The scattering length of the potential r²/(1 + r)⁷ in the s wave, bounded by its Born series

In the continuum in three dimensions, H = −∇² + g v(r) (ħ = 1, mass ½), with v(r) = r²/(1 + r)⁷. At zero energy and ℓ = 0 the radial function R approaches 1 − a/r. How tightly do N Born terms confine a at g = −52 and g = 120, and what changes with v multiplied by 1/(1 + r)²?

Bounds are rounded outwards (lower ones down, upper ones up), as is the limit on the eigenvalues x, but coefficients in formulas go to the nearest. Percentages, except shares of μ, come from the printed numbers.

Expand r R = Σ(−g)ⁿfₙ from the free solution f₀ = y − 1, where y = 1 + r. Later orders are bounded and solve −fₙ₊₁″ = v fₙ with fₙ₊₁(0) = 0. Then a = m₀g − m₁g² + m₂g³ − …, with mₙ = fₙ₊₁(∞).

v f₀ = 1/y⁴ − 3/y⁵ + 3/y⁶ − 1/y⁷
f₁ = 1/30 − 1/(6y²) + 1/(4y³) − 3/(20y⁴) + 1/(30y⁵)
m₀ = 1/30 ≈ 0.03333333
v f₁ = 1/(30y⁵) − 1/(15y⁶) − 2/(15y⁷) + 7/(12y⁸) − 49/(60y⁹) + 7/(12y¹⁰) − 13/(60y¹¹) + 1/(30y¹²)
f₂ = 1/3300 − 1/(360y³) + 1/(300y⁴) + 1/(225y⁵) − 1/(72y⁶) + 7/(480y⁷) − 7/(864y⁸) + 13/(5400y⁹) − 1/(3300y¹⁰)
m₁ = 1/3300 ≈ 0.0003030303
v f₂ = 1/(3300y⁵) − 1/(1650y⁶) + 1/(3300y⁷) − 1/(360y⁸) + 2/(225y⁹) − 1/(200y¹⁰) − 7/(360y¹¹) + 337/(7200y¹²) − 221/(4320y¹³) + 239/(7200y¹⁴) − 349/(26400y¹⁵) + 179/(59400y¹⁶) − 1/(3300y¹⁷)
f₃ = 103/30888000 − 1/(39600y³) + 1/(33000y⁴) − 1/(99000y⁵) + 1/(15120y⁶) − 1/(6300y⁷) + 1/(14400y⁸) + 7/(32400y⁹) − 337/(792000y¹⁰) + 221/(570240y¹¹) − 239/(1123200y¹²) + 349/(4804800y¹³) − 179/(12474000y¹⁴) + 1/(792000y¹⁵)
m₂ = 103/30888000 ≈ 3.334628×10⁻⁶
m₃ ≈ 3.758574×10⁻⁸, m₄ ≈ 4.253883×10⁻¹⁰, m₅ ≈ 4.818185×10⁻¹²

These are moments of a positive measure μ on the eigenvalues x of the Birman–Schwinger kernel K = √v (−∇²)⁻¹ √v, and a = ∫ g dμ/(1 + gx). Here Tr K = 1/60 ≈ 0.016667 and Tr K² = 1/7425 ≈ 0.00013468, which exceeds each x², so 0 < x < 1/86. For g > −86, Jensen's inequality for dμ shows that (g/30)/(1 + g/110) is below a for repulsion and above it for attraction. For x dμ it gives a ≤ g/30 − (g²/3300)/(1 + 103g/9360). For (1 − 86x)dμ, whose mean is (m₁ − 86m₂)/(m₀ − 86m₁) = 251/112320, it gives a ≥ (22464g/2495185)/(1 + 251g/112320) + 0.0243304g/(1 + g/86). With m₀m₂ − m₁² = 197/10193040000, m₀m₃ − m₁m₂ ≈ 2.4236×10⁻¹⁰ and m₁m₃ − m₂² ≈ 2.6987×10⁻¹³, the two-point Gauss rule sharpens the first formula to (g/30 + 0.000114978g²)/(1 + 0.0125403g + 0.0000139635g²). Decimals are shown rounded, while these formulas, the Born sums and the bounds use unrounded ones. The tables use such rules for N moments, fixing nodes at the ends of the range as needed (Radau, Lobatto), and gaps are relative to a as found by direct integration.

At g = −52 the sector has no bound state, since 52 < 86:
N | Born sum | lower | upper | gap
1 | −1.733 | −4.39 | −1.73 | 72%
2 | −2.553 | −3.81 | −3.28 | 14%
3 | −3.022 | −3.730 | −3.648 | 2.2%
4 | −3.296 | −3.707 | −3.6882 | 0.51%
5 | −3.458 | −3.6920 | −3.689910 | 0.057%
6 | −3.553 | −3.690046 | −3.6899662 | 0.0022%
Direct integration (uncertified) gives −3.6899674, so the four-term sum misses by 11% and the Gauss rule by 0.048%.

At g = 120 the series diverges, its radius being below m₀/m₁ ≈ 110.0:
N | Born sum | lower | upper | gap
1 | 4.000 | 1.66 | 4.00 | 112%
2 | −0.3636 | 1.91 | 2.179 | 13%
3 | 5.399 | 2.070 | 2.120 | 2.4%
4 | −2.395 | 2.0901 | 2.1007 | 0.51%
5 | 8.190 | 2.09104 | 2.09209 | 0.050%
6 | −6.197 | 2.0919588 | 2.092028 | 0.0033%
Direct integration (uncertified) gives 2.0919635, so the upper bound has 82% of the slack at N = 4.

With v multiplied by 1/(1 + r)²:
v f₀ = 1/y⁶ − 3/y⁷ + 3/y⁸ − 1/y⁹
f₁ = 1/280 − 1/(20y⁴) + 1/(10y⁵) − 1/(14y⁶) + 1/(56y⁷)
m₀ = 1/280 ≈ 0.003571429
v f₁ = 1/(280y⁷) − 1/(140y⁸) + 1/(280y⁹) − 1/(20y¹¹) + 1/(5y¹²) − 9/(28y¹³) + 73/(280y¹⁴) − 3/(28y¹⁵) + 1/(56y¹⁶)
f₂ = 797/100900800 − 1/(8400y⁵) + 1/(5880y⁶) − 1/(15680y⁷) + 1/(1800y⁹) − 1/(550y¹⁰) + 3/(1232y¹¹) − 73/(43680y¹²) + 3/(5096y¹³) − 1/(11760y¹⁴)
m₁ = 797/100900800 ≈ 7.898847×10⁻⁶
m₂ ≈ 1.970080×10⁻⁸, m₃ ≈ 4.986117×10⁻¹¹
Now Tr K = 1/280 ≈ 0.0035714, so 0 < x < 1/280. For g > −280, 0.00266948g/(1 + 0.00175225g) + 0.000901952g/(1 + g/280) ≤ a ≤ g/280 − (797g²/100900800)/(1 + 0.00249414g). At g = −52 that is −0.210328 ≤ a ≤ −0.2102556, around the integrated −0.210262825, a gap of 0.034% instead of 2.2%. The Gauss rule (g/280 + 2.16886×10⁻⁶ g²)/(1 + 0.00281896g + 7.18401×10⁻⁷ g²) gives a ≤ −0.210262781. Numerically, the largest x is 1/394.0 instead of 1/88.27, and its share of μ 85% instead of 77%.